Free energy of the spin-½ anisotropic XY ferromagnet in a field on the prismatic pentagonal lattice at T = 6

The infinite prismatic pentagonal lattice has sites A, B and C in each cell (x,y). The bonds are A–B, A–B(−1,0), A–C(0,−1), B–C, C–C(1,0) and their translates, where a bare letter means cell 0. Each site has Pauli matrices X, Y, Z, and H is the sum of −2 XᵢXⱼ − YᵢYⱼ over bonds and −2 Zᵢ over sites. Bound f = −T ln tr e^(−H/T) per site.

Bounds are rounded outwards (lower ones down, upper ones up). Gaps and their scale Δ come from the printed numbers, and Δ is rounded up.

Cover the lattice with copies of a tile of N sites. The product of their Gibbs states gives Nf ≤ −T ln tr e^(−H_tile/T) + ⟨cut bonds⟩ (Gibbs–Bogoliubov). For a lower bound, put bonds related by H's symmetries in one class, and divide each coupling in the tile by the share of its class that the tiles keep. H is then the mean of that tiling's symmetric images, and as f is concave in H, Nf is at least the scaled tile's free energy.

The tile 1 = A, 2 = B, 3 = C has these levels.
even number of ↓: on ↑↑↑, ↑↓↓, ↓↑↓, ↓↓↑, [−6, −1, 0, −1; −1, 2, −3, 0; 0, −3, 2, −3; −1, 0, −3, 2] gives −2√10, −2, 2, 2√10
odd number of ↓: on ↑↑↓, ↑↓↑, ↓↑↑, ↓↓↓, [−2, −3, 0, −1; −3, −2, −3, 0; 0, −3, −2, −1; −1, 0, −1, 6] gives −2√10, −2, 2, 2√10
The trace is 2e^(1.0540926) + 2e^(1/3) + 2e^(−1/3) + 2e^(−1.054093) ≈ 10.66004, and the cut bonds average zero, so f ≤ −4.7330. It lacks a class of bond, and so gives no lower bound.

These are the bounds from the most compact tiles found, with times that leave out that search.
N | bonds kept | f ≥ | f ≤ | time
3 | 2 of 5 | – | −4.7330 | <0.01 s
6 | 6 of 10 | −5.5305 | −4.8571 | 0.01 s
9 | 10 of 15 | −5.4022 | −4.8982 | 0.1 s

Now order the sites by y, then x, then letter. Give each a shield, a few earlier sites, and let h be its bonds to earlier sites plus its field. By strong subadditivity, f is at least the mean over sites of ⟨h⟩ − T[S(site and shield) − S(shield)]. Each term alone is at least −T ln λmax(R), where R is e^(−h/T) traced over the site.
A has the earlier neighbours B(−1,0), C(0,−1), and R has eigenvalues 2.112, 2.229, 2.588, 2.705. Its shield then grows by C(−1,0), C(1,−1).
B has the earlier neighbour A, and R has eigenvalues 2.244, 2.269. Its shield then grows by C(−1,0), C(1,−1), C(2,−1).
C has the earlier neighbours B, C(−1,0), and R has eigenvalues 2.112, 2.229, 2.588, 2.705. Its shield then grows by C(2,−1), C(1,−1).
So −2 ln(2.705 × 2.269 × 2.705) gives f ≥ −5.62. The Markov entropy decomposition instead minimizes that mean over density matrices that agree wherever their images under H's symmetries overlap, with shields grown to k sites. Its gap to the best tiling's f ≤ −4.8982 is given relative to Δ = 0.964, the most that the best lower bound lets f lie below −T ln 2.
k | unknown averages | f ≥ | gap/Δ | time
1 | 31 | −5.3735 | 49% | 0.1 s
2 | 38 | −5.2786 | 39% | 0.07 s
3 | 136 | −5.1281 | 24% | 0.1 s
4 | 547 | −5.1219 | 23% | 0.8 s

These are some uncertified averages in the density matrices that attain those bounds.
average | k = 1 | k = 2 | k = 4
⟨XX⟩ on A, B | 0.446 | 0.434 | 0.323
⟨YY⟩ on A, B | 0.125 | 0.094 | 0.140
⟨XX⟩ on A, C(0,−1) | 0.464 | 0.435 | 0.322
⟨YY⟩ on A, C(0,−1) | 0.116 | 0.114 | 0.138
⟨XX⟩ on C, C(1,0) | 0.469 | 0.405 | 0.327
⟨YY⟩ on C, C(1,0) | 0.116 | 0.139 | 0.128
⟨Z⟩ on A | 0.257 | 0.257 | 0.271
⟨Z⟩ on C | 0.232 | 0.242 | 0.257
⟨XX⟩ on B(−1,0), C(0,−1) | 0.850 | 0.873 | 0.152

With translations as the only lattice symmetry, k = 3 gives −5.1620. For comparison, the high-temperature series −T ln 2 − (37/6)T⁻¹ + (295/12)T⁻³ is no bound. It is set beside the bounds on f here.
T | k = 3 ≥ | tiles ≤ | series
24 | −16.892 | −16.833 | −16.891
12 | −8.822 | −8.707 | −8.817
6 | −5.129 | −4.898 | −5.073
3 | −3.883 | −3.352 | −3.225
3/2 | −3.748 | −2.901 | 2.133